A one-dimensional cluster A₂B₂ with contact forces

The real line holds two bosons A of mass 1 and two bosons B of mass 1. H = Σpᵢ²/2mᵢ + Σgᵢⱼδ(xᵢ − xⱼ) over six pairs (ħ = 1), where g(AA) = −3, g(AB) = −2 and g(BB) = −2. Is A₂B₂ stable, and where is the bottom E of its spectrum?

Decimal bounds, including those on the margin of stability, are rounded outwards (lower ones down, upper ones up). Percentages come from the printed bounds.

A pair of reduced mass μ has the cusp exp(−κ|x|), with κ = −μg: κ(AA) = 3 × 1/2 = 3/2, κ(AB) = 2 × 1/2 = 1 and κ(BB) = 2 × 1/2 = 1. So A₂ is bound at −½ × 3/2 × 3 = −9/4, AB is bound at −½ × 1 × 2 = −1 and B₂ is bound at −½ × 1 × 2 = −1.

Hall–Post: the internal kinetic energy is the sum of the pairs' relative ones with weights (mᵢ + mⱼ)/4, and each weight divides that pair's energy. That gives E ≥ −(9/4)/(1/2) − 4 × 1/(1/2) − 1/(1/2) = −29/2 = −14.5000.

Barta: E is at least the least Hψ/ψ of any positive ψ. The product ψ of the six cusps cancels every δ, and decays in each gap at the rate a = Σκ of the pairs spanning it. With vᵢ = −∂ᵢ ln ψ/mᵢ, the four orderings up to reflection have
ordering | a | v | Hψ/ψ = −Σ½mv² | probability
AABB | 7/2, 4, 3 | −7/2, −1/2, 1, 3 | −49/8 − 1/8 − 1/2 − 9/2 = −45/4 | 189/527
ABAB | 7/2, 9/2, 3 | −7/2, −1, 3/2, 3 | −49/8 − 1/2 − 9/8 − 9/2 = −49/4 | 168/527
ABBA | 7/2, 9/2, 7/2 | −7/2, −1, 1, 7/2 | −49/8 − 1/2 − 1/2 − 49/8 = −53/4 | 72/527
BAAB | 3, 9/2, 3 | −3, −3/2, 3/2, 3 | −9/2 − 9/8 − 9/8 − 9/2 = −45/4 | 98/527
The least value, in ABBA, proves E ≥ −53/4 = −13.2500. The probabilities go as 1/Πa, halved for ABBA and BAAB with no separate mirror image, and averaging gives E ≤ −24963/2108 ≤ −11.8420.

The v need not be a gradient. Squaring ∂ᵢ + mᵢvᵢ proves E ≥ −max Σ½mv² whenever the separation speeds of two neighbours, before and after their exchange, add up to at least −2g: 6 for AA, 4 for AB and 4 for BB. The optimum rounds to this, with v reversed and negated in mirror images.
ordering | v | Σ½mv²
AABB | −3.58, −0.58, 1.07, 3.07 | 11.8613
ABAB | −3.4, −1, 1.35, 3.05 | 11.8425
ABBA | −3.3, −1, 1, 3.3 | 11.89
BAAB | −3.1, −1.5, 1.5, 3.1 | 11.86
In AABB, for instance, AA has 2 × 3 = 6, AB has 1.65 + 2.35 = 4 with ABAB and BB has 2 × 2 = 4. Hence E ≥ −11.89.

For an upper bound, let the rate in a gap depend freely on the two groups that it separates: a = 3.5 for A–AB₂, 3.1 for B–A₂B, 4.1 for A₂–B₂ and 4.5 for AB–AB.
ordering | probability | v | Σ½mv² | contacts Σga
AABB | 0.3535 | −3.5, −0.6, 1, 3.1 | 11.61 | −10.5 − 8.2 − 6.2 = −24.9
ABAB | 0.3221 | −3.5, −1, 1.4, 3.1 | 12.41 | −7 − 9 − 6.2 = −22.2
ABBA | 0.1426 | −3.5, −1, 1, 3.5 | 13.25 | −7 − 9 − 7 = −23
BAAB | 0.1818 | −3.1, −1.4, 1.4, 3.1 | 11.57 | −6.2 − 13.5 − 6.2 = −25.9
The unrounded entries give E ≤ −11.8469, and sums of 3, 8 and 24 such functions, with identical particles told apart and then symmetrized, give −11.8507, −11.8531 and −11.8534 (0.91 s).

Against E ≤ −11.8534, relative gaps are 22% for Hall–Post, 12% for Barta and 0.050% for the unrounded v, whose bound is −11.8593 (10 ms). Uncertified, the optimum's multipliers (and the trial state) give probability 0.345 (0.349) to AABB, 0.325 (0.323) to ABAB and 0.179 (0.182) to BAAB, the trial state's three likeliest orderings, while ⟨δ⟩ is 2.06 (2.05) for AA, 1.77 (1.77) for AB and 1.71 (1.71) for BB.

The same bound on the fragments gives thresholds of at least −5.5468 for B + A₂B, −4 for A + AB₂, −13/4 for A₂ + B₂ and −2 for AB + AB. So A₂B₂ is stable, by at least 6.3066, or about 53% of |E|.